# Completing a square for each off-diagonal term: 3 electrons in 3 orbitals of the radical [CH2]C=C=O with its C3–O bond stretched to 1.60 Å

The radical C₃H₃O (SMILES [CH2]C=C=O, with its heavy atoms numbered from the left), with its C3–O bond stretched from 1.17 to 1.60 Å. We keep 3 electrons in 3 localized ROHF/6-31G orbitals of the doublet, and freeze the other 26. Filled in the mean field: 1 = σ(C3–O). Half filled: 2 = p(C1) − p(C3). Empty: 3 = σ*(C3–O).

H = Σ h_pq E_pq + ½ Σ (pq|rs) (E_pq E_rs − δ_qr E_ps), where E_pq = a†_p↑ a_q↑ + a†_p↓ a_q↓. It is defined by these rounded integrals, in units of 10 millihartree, with h_pq = h_qp and (pq|rs) = (qp|rs) = (rs|pq). Any others are zero.
h11 = −164, h22 = −82, h33 = −93, h13 = −6
(11|11) = 65, (11|22) = 23, (11|33) = 61, (22|22) = 45, (22|33) = 21, (33|33) = 69
(12|12) = 1, (13|13) = 18, (23|23) = 1
(11|13) = 2, (22|13) = 4, (33|13) = −9
(12|23) = 1

Proved bounds are rounded outwards, the gaps between them come from the printed numbers, and a number after “at most” is rounded up. Means, estimates and other approximate numbers below are rounded one at a time, so a list of them can miss its exact total in the last digit, and one that shows as zero may just be small. The bounds and gains that are used to compare choices come from unrounded coefficients, so a proof with rounded ones can differ from them. Choices that are combined are tuned again together, so their gains do not simply add.

The aim is to bound the lowest energy E with two up and one down electron from below, by using the Cauchy–Schwarz inequality to trade every term that moves electrons for terms that only count them.

## A trial state

H is small enough to diagonalize numerically, so we use the ground state and its energy to choose a short trial state, allowing up to nine configurations and 30 determinants in all. For an upper bound, mix these configurations, where |2↑0⟩ means a†_1↑ a†_1↓ a†_2↑ acting on the vacuum, and so on:
φ1 = |2↑0⟩
φ2 = |0↑2⟩
φ3 = |↑↑↓⟩ − |↑↓↑⟩
The determinant |2↑0⟩ has the energy −2·164 − 82 + 65 + 2·23 − 1 = −300. By the Slater–Condon rules, the lower triangle of ⟨φi|H + 300|φj⟩ is
φ1: 0
φ2: 18, 142
φ3: −1, 13, 115
Take ψ = 50 φ1 − 6 φ2 + φ3. Then ⟨ψ|H + 300|ψ⟩ = −5829 and ⟨ψ|ψ⟩ = 2538, so E ≤ −300 − 5829/2538 ≤ −302.29.

## The terms to pay for

Write a1 = a_1↑ and b1 = a_1↓, x1 = a1†a1 and y1 = b1†b1 for their occupations, x1′ = 1 − x1, and so on. Let D be the part of H that is diagonal in these occupations. Measured from −300, D has the values
|2↑0⟩ 0, |20↑⟩ 48, |↑↓↑⟩ 48, |↑20⟩ 62, |↓↑↑⟩ 65, |↑↑↓⟩ 65, |↑02⟩ 123, |02↑⟩ 129, |0↑2⟩ 142

The amplitude of a single hop can depend on the other occupations. Wherever the hop can act, we can rewrite it by using x + x′ = 1 and the fixed numbers of electrons: the x′ add up to 1 and the y add up to 1. We choose the form whose pieces will be cheapest, which usually means factors that are rarely 1 in ψ:
a3†a1: −6 + 2 y1 + 3 x2 + 4 y2 − 9 y3 becomes −y1 + y2 − 12 y3
b3†b1: −6 + 2 x1 + 4 x2 + 3 y2 − 9 x3 becomes −11 x1′ − 13 x2′

The rest of H is then Σ t (X + X†), with these terms.

| term | X | t | 2t ⟨X⟩ in ψ |
| --- | --- | --- | --- |
| 1 | a1†b2†b1a2 | 1 | 0.00 |
| 2 | a1†b3†b2a2 | 1 | 0.00 |
| 3 | a3†b1†b2a2 | 1 | 0.00 |
| 4 | a1†b3†b1a3 | 18 | 0.00 |
| 5 | a2†b2†b1a1 | 1 | 0.00 |
| 6 | a2†b3†b2a1 | 1 | 0.00 |
| 7 | a3†b2†b1a2 | 1 | −0.04 |
| 8 | a2†b3†b2a3 | 1 | 0.00 |
| 9 | a3†b3†b1a1 | 18 | −4.26 |
| 10 | a3†b3†b2a2 | 1 | 0.00 |
| 11 | y1a3†a1 | −1 | 0.00 |
| 12 | y2a3†a1 | 1 | 0.00 |
| 13 | y3a3†a1 | −12 | −0.06 |
| 14 | x1′b3†b1 | −11 | 0.00 |
| 15 | x2′b3†b1 | −13 | 0.00 |

## Choosing how to factor each term

If X = ±A†B, and α and β are positive with αβ ≥ t², then
α A†A + β B†B + t (X + X†) = (αA ± tB)†(αA ± tB)/α + (β − t²/α) B†B ≥ 0.
So the term can be traded for −α A†A − β B†B, which is diagonal. In a state where these two have the means p and q, the best ratio is α/β = q/p, and the trade costs 2|t| √(pq). We want the factoring with the smallest pq, among those with at most two fermion operators in each factor. To estimate p and q, use ψ, adding 0.001 to the probability of every determinant, without normalizing again, so that none is free.

Term 7, a3†b2†b1a2:
(b2a3)†(b1a2): ⟨x3y2⟩ ≈ 0.0024 and ⟨x2y1⟩ ≈ 0.9870, which costs about 0.10
−(b1†a3)†(b2†a2): ⟨x3y1′⟩ ≈ 0.0186 and ⟨x2y2′⟩ ≈ 1.0036, which costs about 0.27
(a2†a3)†(b2†b1): ⟨x2′x3⟩ ≈ 0.0034 and ⟨y1y2′⟩ ≈ 0.9880, which costs about 0.12
(b1†b2)†(a3†a2): ⟨y1′y2⟩ ≈ 0.0034 and ⟨x2x3′⟩ ≈ 0.9884, which costs about 0.12
−(a2†b2)†(a3†b1): ⟨x2′y2⟩ ≈ 0.0014 and ⟨x3′y1⟩ ≈ 0.9860, which costs about 0.07
(a2†b1†)†(a3†b2†): ⟨x2′y1′⟩ ≈ 0.0024 and ⟨x3′y2′⟩ ≈ 0.9874, which costs about 0.10
Take −(a2†b2)†(a3†b1).

Term 9, a3†b3†b1a1:
(b3a3)†(b1a1): ⟨x3y3⟩ ≈ 0.0162 and ⟨x1y1⟩ ≈ 0.9870, which costs about 4.55
−(b1†a3)†(b3†a1): ⟨x3y1′⟩ ≈ 0.0186 and ⟨x1y3′⟩ ≈ 0.9894, which costs about 4.88
(a1†a3)†(b3†b1): ⟨x1′x3⟩ ≈ 0.0172 and ⟨y1y3′⟩ ≈ 0.9880, which costs about 4.69
(b1†b3)†(a3†a1): ⟨y1′y3⟩ ≈ 0.0176 and ⟨x1x3′⟩ ≈ 0.9884, which costs about 4.75
−(a1†b3)†(a3†b1): ⟨x1′y3⟩ ≈ 0.01518 and ⟨x3′y1⟩ ≈ 0.98603, which costs about 4.40
(a1†b1†)†(a3†b3†): ⟨x1′y1′⟩ ≈ 0.0162 and ⟨x3′y3′⟩ ≈ 0.9870, which costs about 4.55
Take −(a1†b3)†(a3†b1).

Term 13, y3a3†a1:
(b3a3)†(b3a1): ⟨x3y3⟩ ≈ 0.0162 and ⟨x1y3⟩ ≈ 0.0024, which costs about 0.15
−(a1†b3)†(a3†b3): ⟨x1′y3⟩ ≈ 0.0152 and ⟨x3′y3⟩ ≈ 0.0014, which costs about 0.11
(y3)†(a3†a1): ⟨y3⟩ ≈ 0.01758 and ⟨x1x3′⟩ ≈ 0.98842, which costs about 3.16
(a1†a3)†(y3): ⟨x1′x3⟩ ≈ 0.017 and ⟨y3⟩ ≈ 0.018, which costs about 0.42
Take −(a1†b3)†(a3†b3).

Term 15, x2′b3†b1:
(a2†b3)†(a2†b1): ⟨x2′y3⟩ ≈ 0.001 and ⟨x2′y1⟩ ≈ 0.001, which costs about 0.03
−(a2†b1†)†(a2†b3†): ⟨x2′y1′⟩ ≈ 0.0024 and ⟨x2′y3′⟩ ≈ 0.0024, which costs about 0.06
(x2′)†(b3†b1): ⟨x2′⟩ ≈ 0.0034 and ⟨y1y3′⟩ ≈ 0.9880, which costs about 1.51
(b1†b3)†(x2′): ⟨y1′y3⟩ ≈ 0.0176 and ⟨x2′⟩ ≈ 0.0034, which costs about 0.20
Take (a2†b3)†(a2†b1).

## Balancing the squares

Factor the other terms by the same rule. The bound will be the lowest value of what is left of D, so no determinant may be lowered too far. Each proof is tuned with a small margin for rounding and a slight preference for small α and β, which can lower its bound a little. With the ratios that suit ψ, |↓↑↑⟩ would be left at about −31.7. Shifting the ratios numerically, to make the lowest value as high as possible, gives these.

| term | t | X | α A†A | β B†B | slack in ψ |
| --- | --- | --- | --- | --- | --- |
| 1 | 1 | −(a2†b2)†(a1†b1) | 1.9 x2′y2 | 0.53 x1′y1 | 0.00 |
| 2 | 1 | −(a2†b3)†(a1†b2) | x2′y3 | x1′y2 | 0.00 |
| 3 | 1 | −(a2†b1)†(a3†b2) | x2′y1 | x3′y2 | 0.00 |
| 4 | 18 | −(a3†b3)†(a1†b1) | 23 x3′y3 | 14.09 x1′y1 | 0.01 |
| 5 | 1 | −(a1†b2)†(a2†b1) | x1′y2 | x2′y1 | 0.00 |
| 6 | 1 | −(a1†b3)†(a2†b2) | 0.19 x1′y3 | 5.4 x2′y2 | 0.00 |
| 7 | 1 | −(a2†b2)†(a3†b1) | 41 x2′y2 | 0.03 x3′y1 | 0.01 |
| 8 | 1 | −(a3†b3)†(a2†b2) | 0.67 x3′y3 | 1.5 x2′y2 | 0.00 |
| 9 | 18 | −(a1†b3)†(a3†b1) | 136 x1′y3 | 2.39 x3′y1 | 0.03 |
| 10 | 1 | −(a2†b3)†(a3†b2) | x2′y3 | x3′y2 | 0.00 |
| 11 | −1 | −(a1†b1)†(a3†b1) | 21 x1′y1 | 0.05 x3′y1 | 0.05 |
| 12 | 1 | −(a1†b2)†(a3†b2) | x1′y2 | x3′y2 | 0.00 |
| 13 | −12 | −(a1†b3)†(a3†b3) | 3.32 x1′y3 | 43.5 x3′y3 | 0.01 |
| 14 | −11 | (a1†b3)†(a1†b1) | 3.9 x1′y3 | 31.1 x1′y1 | 0.06 |
| 15 | −13 | (a2†b3)†(a2†b1) | 13 x2′y3 | 13 x2′y1 | 0.00 |

What is left of D is
|2↑0⟩ −2.47, |20↑⟩ 33, |↑↓↑⟩ −1.8, |↑20⟩ 59, |↓↑↑⟩ −1.72, |↑↑↓⟩ −2.17, |↑02⟩ 108, |02↑⟩ 126, |0↑2⟩ −1.41
Its lowest value gives E ≥ −300 − 2.47 = −302.47. That is at most 0.18 below the upper bound. The slacks in the table account for 0.17, and determinants that are left above the lowest for 0.02. Rounding accounts for the remaining −0.01.

## Looking for better squares

No ratios can do much better with these squares, because they can't rule out a mixture of determinants with about these probabilities, in which the terms lower the energy by as much as the squares allow:
|2↑0⟩ 0.979, |↑↓↑⟩ 0.00057, |↓↑↑⟩ 0.0021, |↑↑↓⟩ 0.0013, |0↑2⟩ 0.017
These are rounded, and any under 0.000001 are left out, so they may not add up to exactly 1.

A new square can help only if it rules that mixture out.
- Another factoring can help only if its pq is smaller for the mixture.
- Putting 1 = a†a + aa† between A† and B, for any spin orbital, gives factors with one more fermion operator, which lower fewer determinants.
- A square of two products lets its term lower the energy, whatever its sign in ψ. If the term doesn't really lower the energy, add a third product that cancels the other two on ψ. Its cross terms change other terms' coefficients.

For each term, we scan all the other factorings, and all the ways to insert 1 just once in its present factoring, to find which cost least for the mixture. We also scan the terms' factors for a third product that cancels well. The candidates are the most promising few of each kind, judged by their costs and by the terms' signs in ψ.

With the best unrounded ratios, the squares so far give about −302.43. Here are the candidates that the scan picks, with costs from the unrounded probabilities, and each with the rise from that when all the ratios are balanced again (computed, not proved).
1. Factor some of term 2 as (b3a1)†(b2a2). Its cost for the mixture goes from 0.00 to 0.00. Rise: 0.00.
2. Factor some of term 3 as (b1a3)†(b2a2). Its cost for the mixture goes from 0.00 to 0.00. Rise: 0.00.
3. Square a3†b3 − a1†b1 + 0.17 a1†b3 for term 4. That term's full cost for the mixture is 0.06, and it contributes 0.00 in ψ. Rise: 0.04.
4. Square a1†b3 − a2†b2 − 0.1 a3†b1 for term 6. That term's full cost for the mixture is 0.01, and it contributes 0.00 in ψ. Rise: 0.00.
5. Square a1†b3 − a1†b1 − 0.12 a3†b1 for term 14. That term's full cost for the mixture is 0.13, and it contributes 0.00 in ψ. Rise: 0.11.
We add them in turn, largest rise first, and keep up to four that each gain more than 0.03 plus 6% of the gap to the upper bound, both alone and on top of those already kept. If together they close less than 15% of that gap, we keep none.
Take candidate 5, for a bound of about −302.32.

We scan again, and try five candidates, but none adds enough to keep. The best would raise the bound by about 0.01 (computed, not proved).

## The improved proof

With |A|² = A†A, subtract
11|a1†b3 − a1†b1 − 0.12 a3†b1|², which takes 11 x1′y3 + 11 x1′y1 + 0.1584 x3′y1 from D
That leaves t = 16.68 for term 9, t = 0.32 for term 11 and t = 0 for term 14.

| term | t | X | α A†A | β B†B | slack in ψ |
| --- | --- | --- | --- | --- | --- |
| 1 | 1 | −(a2†b2)†(a1†b1) | 0.67 x2′y2 | 1.5 x1′y1 | 0.00 |
| 2 | 1 | −(a2†b3)†(a1†b2) | x2′y3 | x1′y2 | 0.00 |
| 3 | 1 | −(a2†b1)†(a3†b2) | x2′y1 | x3′y2 | 0.00 |
| 4 | 18 | −(a3†b3)†(a1†b1) | 9.82 x3′y3 | 33 x1′y1 | 0.00 |
| 5 | 1 | −(a1†b2)†(a2†b1) | x1′y2 | x2′y1 | 0.00 |
| 6 | 1 | −(a1†b3)†(a2†b2) | 0.19 x1′y3 | 5.4 x2′y2 | 0.00 |
| 7 | 1 | −(a2†b2)†(a3†b1) | 42 x2′y2 | 0.03 x3′y1 | 0.01 |
| 8 | 1 | −(a3†b3)†(a2†b2) | 0.87 x3′y3 | 1.16 x2′y2 | 0.00 |
| 9 | 16.68 | −(a1†b3)†(a3†b1) | 130 x1′y3 | 2.15 x3′y1 | 0.02 |
| 10 | 1 | −(a2†b3)†(a3†b2) | x2′y3 | x3′y2 | 0.00 |
| 11 | 0.32 | −(a1†b1)†(a3†b1) | 21 x1′y1 | 0.01 x3′y1 | 0.01 |
| 12 | 1 | −(a1†b2)†(a3†b2) | x1′y2 | x3′y2 | 0.00 |
| 13 | −12 | −(a1†b3)†(a3†b3) | 2.56 x1′y3 | 56.4 x3′y3 | 0.00 |
| 15 | −13 | (a2†b3)†(a2†b1) | 13 x2′y3 | 13 x2′y1 | 0.00 |

What is left of D is
|2↑0⟩ −2.3484, |20↑⟩ 33, |↑↓↑⟩ −1.23, |↑20⟩ 59, |↓↑↑⟩ −1.5, |↑↑↓⟩ −2.09, |↑02⟩ 108, |02↑⟩ 126, |0↑2⟩ −1.75
Its lowest value gives E ≥ −300 − 2.3484 = −302.3484. That is at most 0.06 below the upper bound. The slacks in the table account for 0.04, the squares of three products for 0.00, and determinants that are left above the lowest for 0.01. Rounding accounts for the remaining 0.01.

## Result

So, rounding outwards, −302.35 ≤ E ≤ −302.29 is proved for this Hamiltonian. The window is 0.06 wide (about 0.60 millihartree), against the 2.29 by which the upper bound lies below the lowest determinant. Diagonalizing in floating point gives E ≈ −302.30, which isn't part of the proof.

# The same method for 3 electrons in 3 orbitals of the radical [CH2]C=C=O with its C3–O bond stretched to 1.95 Å

The radical C₃H₃O (SMILES [CH2]C=C=O, with its heavy atoms numbered from the left), with its C3–O bond stretched from 1.17 to 1.95 Å. We keep 3 electrons in 3 localized ROHF/6-31G orbitals of the doublet, and freeze the other 26. Filled in the mean field: 1 = σ(C3–O). Half filled: 2 = p(C1) − p(C3). Empty: 3 = σ*(C3–O).

H = Σ h_pq E_pq + ½ Σ (pq|rs) (E_pq E_rs − δ_qr E_ps), where E_pq = a†_p↑ a_q↑ + a†_p↓ a_q↓. It is defined by these rounded integrals, in units of 10 millihartree, with h_pq = h_qp and (pq|rs) = (qp|rs) = (rs|pq). Any others are zero.
h11 = −145, h22 = −83, h33 = −77, h13 = −12
(11|11) = 61, (11|22) = 24, (11|33) = 45, (22|22) = 45, (22|33) = 17, (33|33) = 73
(12|12) = 2, (13|13) = 10
(11|13) = 9, (22|13) = 4, (33|13) = −12
(12|23) = 1

The aim is to bound the lowest energy E with two up and one down electron from below, by using the Cauchy–Schwarz inequality to trade every term that moves electrons for terms that only count them.

## A trial state

H is small enough to diagonalize numerically, so we use the ground state and its energy to choose a short trial state, allowing up to nine configurations and 30 determinants in all. For an upper bound, mix these configurations, where |2↑0⟩ means a†_1↑ a†_1↓ a†_2↑ acting on the vacuum, and so on:
φ1 = |2↑0⟩
φ2 = |0↑2⟩
φ3 = 2|↑↑↓⟩ − |↑↓↑⟩ − |↓↑↑⟩
The determinant |2↑0⟩ has the energy −2·145 − 83 + 61 + 2·24 − 2 = −266. By the Slater–Condon rules, the lower triangle of ⟨φi|H + 266|φj⟩ is
φ1: 0
φ2: 10, 136
φ3: −3, 63, 300
Take ψ = 100 φ1 − 9 φ2 + 3 φ3. Then ⟨ψ|H + 266|ψ⟩ = −9486 and ⟨ψ|ψ⟩ = 10135, so E ≤ −266 − 9486/10135 ≤ −266.93.

## The terms to pay for

Measured from −266, D has the values
|2↑0⟩ 0, |↑↓↑⟩ 37, |20↑⟩ 40, |↑↑↓⟩ 45, |↑20⟩ 46, |↓↑↑⟩ 47, |02↑⟩ 102, |↑02⟩ 120, |0↑2⟩ 136

The amplitude of a single hop can depend on the other occupations. Wherever the hop can act, we can rewrite it by using x + x′ = 1 and the fixed numbers of electrons: the x′ add up to 1 and the y add up to 1. We choose the form whose pieces will be cheapest, which usually means factors that are rarely 1 in ψ:
a3†a1: −12 + 9 y1 + 3 x2 + 4 y2 − 12 y3 becomes −5 y2 − 21 y3
b3†b1: −12 + 9 x1 + 4 x2 + 3 y2 − 12 x3 becomes −20 x1′ − 15 x2′ + x3′

The rest of H is then Σ t (X + X†), with these terms.

| term | X | t | 2t ⟨X⟩ in ψ |
| --- | --- | --- | --- |
| 1 | a1†b2†b1a2 | 2 | 0.00 |
| 2 | a1†b3†b2a2 | 1 | 0.00 |
| 3 | a3†b1†b2a2 | 1 | 0.00 |
| 4 | a1†b3†b1a3 | 10 | 0.04 |
| 5 | a2†b2†b1a1 | 2 | 0.00 |
| 6 | a2†b3†b2a1 | 1 | −0.01 |
| 7 | a3†b2†b1a2 | 1 | −0.06 |
| 8 | a3†b3†b1a1 | 10 | −1.78 |
| 9 | y2a3†a1 | −5 | 0.00 |
| 10 | y3a3†a1 | −21 | −0.22 |
| 11 | x1′b3†b1 | −20 | −0.11 |
| 12 | x2′b3†b1 | −15 | 0.00 |
| 13 | x3′b3†b1 | 1 | −0.12 |

## Choosing how to factor each term

Term 8, a3†b3†b1a1:
(b3a3)†(b1a1): ⟨x3y3⟩ ≈ 0.010 and ⟨x1y1⟩ ≈ 0.989, which costs about 1.99
−(b1†a3)†(b3†a1): ⟨x3y1′⟩ ≈ 0.0129 and ⟨x1y3′⟩ ≈ 0.9916, which costs about 2.26
(a1†a3)†(b3†b1): ⟨x1′x3⟩ ≈ 0.0119 and ⟨y1y3′⟩ ≈ 0.9906, which costs about 2.17
(b1†b3)†(a3†a1): ⟨y1′y3⟩ ≈ 0.0145 and ⟨x1x3′⟩ ≈ 0.9932, which costs about 2.40
−(a1†b3)†(a3†b1): ⟨x1′y3⟩ ≈ 0.00899 and ⟨x3′y1⟩ ≈ 0.98768, which costs about 1.88
(a1†b1†)†(a3†b3†): ⟨x1′y1′⟩ ≈ 0.010 and ⟨x3′y3′⟩ ≈ 0.989, which costs about 1.99
Take −(a1†b3)†(a3†b1).

Term 10, y3a3†a1:
(b3a3)†(b3a1): ⟨x3y3⟩ ≈ 0.0100 and ⟨x1y3⟩ ≈ 0.0056, which costs about 0.31
−(a1†b3)†(a3†b3): ⟨x1′y3⟩ ≈ 0.0090 and ⟨x3′y3⟩ ≈ 0.0046, which costs about 0.27
(y3)†(a3†a1): ⟨y3⟩ ≈ 0.01454 and ⟨x1x3′⟩ ≈ 0.99323, which costs about 5.05
(a1†a3)†(y3): ⟨x1′x3⟩ ≈ 0.0119 and ⟨y3⟩ ≈ 0.0145, which costs about 0.55
Take −(a1†b3)†(a3†b3).

Term 12, x2′b3†b1:
(a2†b3)†(a2†b1): ⟨x2′y3⟩ ≈ 0.001 and ⟨x2′y1⟩ ≈ 0.001, which costs about 0.03
−(a2†b1†)†(a2†b3†): ⟨x2′y1′⟩ ≈ 0.003 and ⟨x2′y3′⟩ ≈ 0.003, which costs about 0.09
(x2′)†(b3†b1): ⟨x2′⟩ ≈ 0.0039 and ⟨y1y3′⟩ ≈ 0.9906, which costs about 1.86
(b1†b3)†(x2′): ⟨y1′y3⟩ ≈ 0.015 and ⟨x2′⟩ ≈ 0.004, which costs about 0.23
Take (a2†b3)†(a2†b1).

Term 13, x3′b3†b1:
(a3†b3)†(a3†b1): ⟨x3′y3⟩ ≈ 0.0046 and ⟨x3′y1⟩ ≈ 0.9877, which costs about 0.13
−(a3†b1†)†(a3†b3†): ⟨x3′y1′⟩ ≈ 0.006 and ⟨x3′y3′⟩ ≈ 0.989, which costs about 0.15
(x3′)†(b3†b1): ⟨x3′⟩ ≈ 0.993 and ⟨y1y3′⟩ ≈ 0.991, which costs about 1.98
(b1†b3)†(x3′): ⟨y1′y3⟩ ≈ 0.015 and ⟨x3′⟩ ≈ 0.993, which costs about 0.24
Take (a3†b3)†(a3†b1).

## Balancing the squares

Factor the other terms by the same rule. With the ratios that suit ψ, |↓↑↑⟩ would be left at about −14.2. Shifting the ratios numerically, to make the lowest value as high as possible, gives these.

| term | t | X | α A†A | β B†B | slack in ψ |
| --- | --- | --- | --- | --- | --- |
| 1 | 2 | −(a2†b2)†(a1†b1) | 3.54 x2′y2 | 1.13 x1′y1 | 0.00 |
| 2 | 1 | −(a2†b3)†(a1†b2) | x2′y3 | x1′y2 | 0.00 |
| 3 | 1 | −(a2†b1)†(a3†b2) | x2′y1 | x3′y2 | 0.00 |
| 4 | 10 | −(a3†b3)†(a1†b1) | 7.36 x3′y3 | 13.6 x1′y1 | 0.07 |
| 5 | 2 | −(a1†b2)†(a2†b1) | 2 x1′y2 | 2 x2′y1 | 0.00 |
| 6 | 1 | −(a1†b3)†(a2†b2) | 0.35 x1′y3 | 2.9 x2′y2 | 0.00 |
| 7 | 1 | −(a2†b2)†(a3†b1) | 31 x2′y2 | 0.04 x3′y1 | 0.01 |
| 8 | 10 | −(a1†b3)†(a3†b1) | 106 x1′y3 | 0.95 x3′y1 | 0.01 |
| 9 | −5 | −(a1†b2)†(a3†b2) | 5 x1′y2 | 5 x3′y2 | 0.00 |
| 10 | −21 | −(a1†b3)†(a3†b3) | 17.3 x1′y3 | 25.5 x3′y3 | 0.01 |
| 11 | −20 | (a1†b3)†(a1†b1) | 12.09 x1′y3 | 33.1 x1′y1 | 0.02 |
| 12 | −15 | (a2†b3)†(a2†b1) | 15 x2′y3 | 15 x2′y1 | 0.00 |
| 13 | 1 | (a3†b3)†(a3†b1) | 13 x3′y3 | 0.08 x3′y1 | 0.01 |

What is left of D is
|2↑0⟩ −1.07, |↑↓↑⟩ −0.44, |20↑⟩ 22, |↑↑↓⟩ −0.86, |↑20⟩ 40, |↓↑↑⟩ −0.83, |02↑⟩ 94, |↑02⟩ 104, |0↑2⟩ 0.26
Its lowest value gives E ≥ −266 − 1.07 = −267.07. That is at most 0.14 below the upper bound. The slacks in the table account for 0.13, and determinants that are left above the lowest for 0.01.

## Looking for better squares

No ratios can do much better with these squares, because they can't rule out a mixture of determinants with about these probabilities, in which the terms lower the energy by as much as the squares allow:
|2↑0⟩ 0.982, |↑↓↑⟩ 0.00099, |↑↑↓⟩ 0.0057, |↓↑↑⟩ 0.0031, |0↑2⟩ 0.0085
These are rounded, and any under 0.000001 are left out, so they may not add up to exactly 1.

With the best unrounded ratios, the squares so far give about −267.04. Here are the candidates that the scan picks, with costs from the unrounded probabilities, and each with the rise from that when all the ratios are balanced again (computed, not proved).
1. Factor some of term 2 as (b3a1)†(b2a2). Its cost for the mixture goes from 0.00 to 0.00. Rise: 0.00.
2. Factor some of term 3 as (b1a3)†(b2a2). Its cost for the mixture goes from 0.00 to 0.00. Rise: 0.00.
3. Square a3†b3 − a1†b1 + a1†b3 for term 4. That term's full cost for the mixture is 0.08, and it contributes 0.04 in ψ. Rise: 0.10.
4. Square a1†b3 + a3†b3 − a1†b1 for term 10. That term's full cost for the mixture is 0.29, and it contributes −0.22 in ψ. Rise: 0.10.
5. Square a1†b3 − a1†b1 − 2 a2†b2 for term 11. That term's full cost for the mixture is 0.20, and it contributes −0.11 in ψ. Rise: 0.00.
Take candidate 3, for a bound of about −266.94.

We scan again, and try five candidates, but none raises the bound by as much as 0.01 (computed, not proved).

## The improved proof

With |A|² = A†A, subtract
20|a3†b3 − a1†b1 + a1†b3|², which takes 20 x3′y3 + 20 x1′y1 + 20 x1′y3 from D
That leaves t = −10 for term 4, t = −1 for term 10 and t = 0 for term 11.

| term | t | X | α A†A | β B†B | slack in ψ |
| --- | --- | --- | --- | --- | --- |
| 1 | 2 | −(a2†b2)†(a1†b1) | 1.36 x2′y2 | 2.96 x1′y1 | 0.00 |
| 2 | 1 | −(a2†b3)†(a1†b2) | x2′y3 | x1′y2 | 0.00 |
| 3 | 1 | −(a2†b1)†(a3†b2) | x2′y1 | x3′y2 | 0.00 |
| 4 | −10 | −(a3†b3)†(a1†b1) | 4.04 x3′y3 | 24.8 x1′y1 | 0.00 |
| 5 | 2 | −(a1†b2)†(a2†b1) | 2 x1′y2 | 2 x2′y1 | 0.00 |
| 6 | 1 | −(a1†b3)†(a2†b2) | 0.35 x1′y3 | 2.9 x2′y2 | 0.00 |
| 7 | 1 | −(a2†b2)†(a3†b1) | 33 x2′y2 | 0.04 x3′y1 | 0.01 |
| 8 | 10 | −(a1†b3)†(a3†b1) | 115 x1′y3 | 0.87 x3′y1 | 0.00 |
| 9 | −5 | −(a1†b2)†(a3†b2) | 5 x1′y2 | 5 x3′y2 | 0.00 |
| 10 | −1 | −(a1†b3)†(a3†b3) | 0.59 x1′y3 | 1.7 x3′y3 | 0.00 |
| 12 | −15 | (a2†b3)†(a2†b1) | 15 x2′y3 | 15 x2′y1 | 0.00 |
| 13 | 1 | (a3†b3)†(a3†b1) | 20 x3′y3 | 0.05 x3′y1 | 0.00 |

What is left of D is
|2↑0⟩ −0.96, |↑↓↑⟩ −0.26, |20↑⟩ 22, |↑↑↓⟩ −0.74, |↑20⟩ 40, |↓↑↑⟩ −0.76, |02↑⟩ 94, |↑02⟩ 104, |0↑2⟩ 0.06
Its lowest value gives E ≥ −266 − 0.96 = −266.96. That is at most 0.03 below the upper bound. The slacks in the table account for 0.01, the squares of three products for 0.00, and determinants that are left above the lowest for 0.01. Rounding accounts for the remaining 0.01.

## Result

So −266.96 ≤ E ≤ −266.93 is proved for this Hamiltonian. The window is 0.03 wide (about 0.30 millihartree), against the 0.93 by which the upper bound lies below the lowest determinant. Diagonalizing in floating point gives E ≈ −266.94, which isn't part of the proof.